A sum of squares for two coupled anharmonic coordinates

(a) A particle in two dimensions has H = −∇² + V with V = 9y⁴ + x² + xy/4 − 4y² (ħ²/2m = 1). E₀ is its lowest energy. Enclose E₀ between a sum of squares and a Gaussian.
(b) As in (a), with V = 9y⁴ + x² + xy/2 − 4y².
(c) As in (a), with V = 9y⁴ + x² + 2xy − 4y².

Bounds are rounded outwards (lower ones down, upper ones up). Gaps and percentages come from the rounded numbers as printed.

(a) For any real vector field W, H = ΣAᵢ†Aᵢ + U with Aᵢ = ∂ᵢ + Wᵢ and U = V + div W − |W|². So E₀ ≥ min U.

W = (9x/10, 9y/10) has div W = 9/5 and |W|² = 81x²/100 + 81y²/100, so
  U = 9y⁴ + 19x²/100 + xy/4 − 481y²/100 + 9/5
    = 9(y² − 62/225)² + (19/100)(x + 25y/38)² + 103y²/1520 + 6281/5625
and E₀ ≥ 6281/5625 > 1.11.

W = (9x/10 + y/20, x/20 + 7y/5) has div W = 23/10 and |W|² = 13x²/16 + 23xy/100 + 157y²/80, so
  U = 9y⁴ + 3x²/16 + xy/50 − 477y²/80 + 23/10
    = 9(y² − 97/288)² + (3/16)(x + 4y/75)² + 373y²/3750 + 58939/46080
and E₀ ≥ 58939/46080 > 1.27.

Upper bound. Let ψ² be Gaussian with covariance C = [[α, κ], [κ, β]] and mean 0, so that its kinetic energy is tr C⁻¹/4. Here ⟨V⟩ = 27β² + α + κ/4 − 4β. With α = 3/5, β = 1/5 and κ = 0, E₀ ≤ (5/12 + 5/4) + (27/25 + 3/5 − 4/5) = 191/75 < 2.55.

So 1.27 ≤ E₀ ≤ 2.55, a gap of 44% of the zero-point energy (2.88). Numerically (uncertified) E₀ ≈ 2.437. On the same scale the lower bounds 1.11 and 1.27 miss it by 46% and 41%, and the upper by 3.9%.

(b) W = (4x/5, 4y/5) has div W = 8/5 and |W|² = 16x²/25 + 16y²/25, so
  U = 9y⁴ + 9x²/25 + xy/2 − 116y²/25 + 8/5
    = 9(y² − 257/900)² + (9/25)(x + 25y/36)² + 47y²/144 + 77951/90000
and E₀ ≥ 77951/90000 > 0.86.

W = (3x/4, 3y/2) has div W = 9/4 and |W|² = 9x²/16 + 9y²/4, so
  U = 9y⁴ + 7x²/16 + xy/2 − 25y²/4 + 9/4
    = 9(y² − 13/36)² + (7/16)(x + 4y/7)² + 3y²/28 + 155/144
and E₀ ≥ 155/144 > 1.07.

W = (9x/10 + y/10, x/10 + 3y/2) has div W = 12/5 and |W|² = 41x²/50 + 12xy/25 + 113y²/50, so
  U = 9y⁴ + 9x²/50 + xy/50 − 313y²/50 + 12/5
    = 9(y² − 53/150)² + (9/50)(x + y/18)² + 179y²/1800 + 3191/2500
and E₀ ≥ 3191/2500 > 1.27.

Upper bound. Here ⟨V⟩ = 27β² + α + κ/2 − 4β. With α = 3/5, β = 1/5 and κ = 0, E₀ ≤ (5/12 + 5/4) + (27/25 + 3/5 − 4/5) = 191/75 < 2.55.

So 1.27 ≤ E₀ ≤ 2.55, a gap of 44% of the zero-point energy (2.89). Numerically (uncertified) E₀ ≈ 2.434. On the same scale the lower bounds 0.86, 1.07 and 1.27 miss it by 54%, 47% and 40%, and the upper by 4.0%.

(c) W = (x/2, y/2) has div W = 1 and |W|² = x²/4 + y²/4, so
  U = 9y⁴ + 3x²/4 + 2xy − 17y²/4 + 1
    = 9(y² − 67/216)² + (3/4)(x + 4y/3)² + 695/5184
and E₀ ≥ 695/5184 > 0.13.

W = (7x/8 + 3y/8, 3x/8 + 13y/8) has div W = 5/2 and |W|² = 29x²/32 + 15xy/8 + 89y²/32, so
  U = 9y⁴ + 3x²/32 + xy/8 − 217y²/32 + 5/2
    = 9(y² − 25/64)² + (3/32)(x + 2y/3)² + 5y²/24 + 4615/4096
and E₀ ≥ 4615/4096 > 1.12.

Upper bound. Here ⟨V⟩ = 27β² + α + 2κ − 4β. With α = 3/5, β = 1/5 and κ = −3/50, E₀ ≤ (125/291 + 125/97) + (27/25 + 3/5 − 3/25 − 4/5) = 18029/7275 < 2.48.

So 1.12 ≤ E₀ ≤ 2.48, a gap of 44% of the zero-point energy (3.07). Numerically (uncertified) E₀ ≈ 2.371. On the same scale the lower bounds 0.13 and 1.12 miss it by 73% and 41%, and the upper by 3.6%.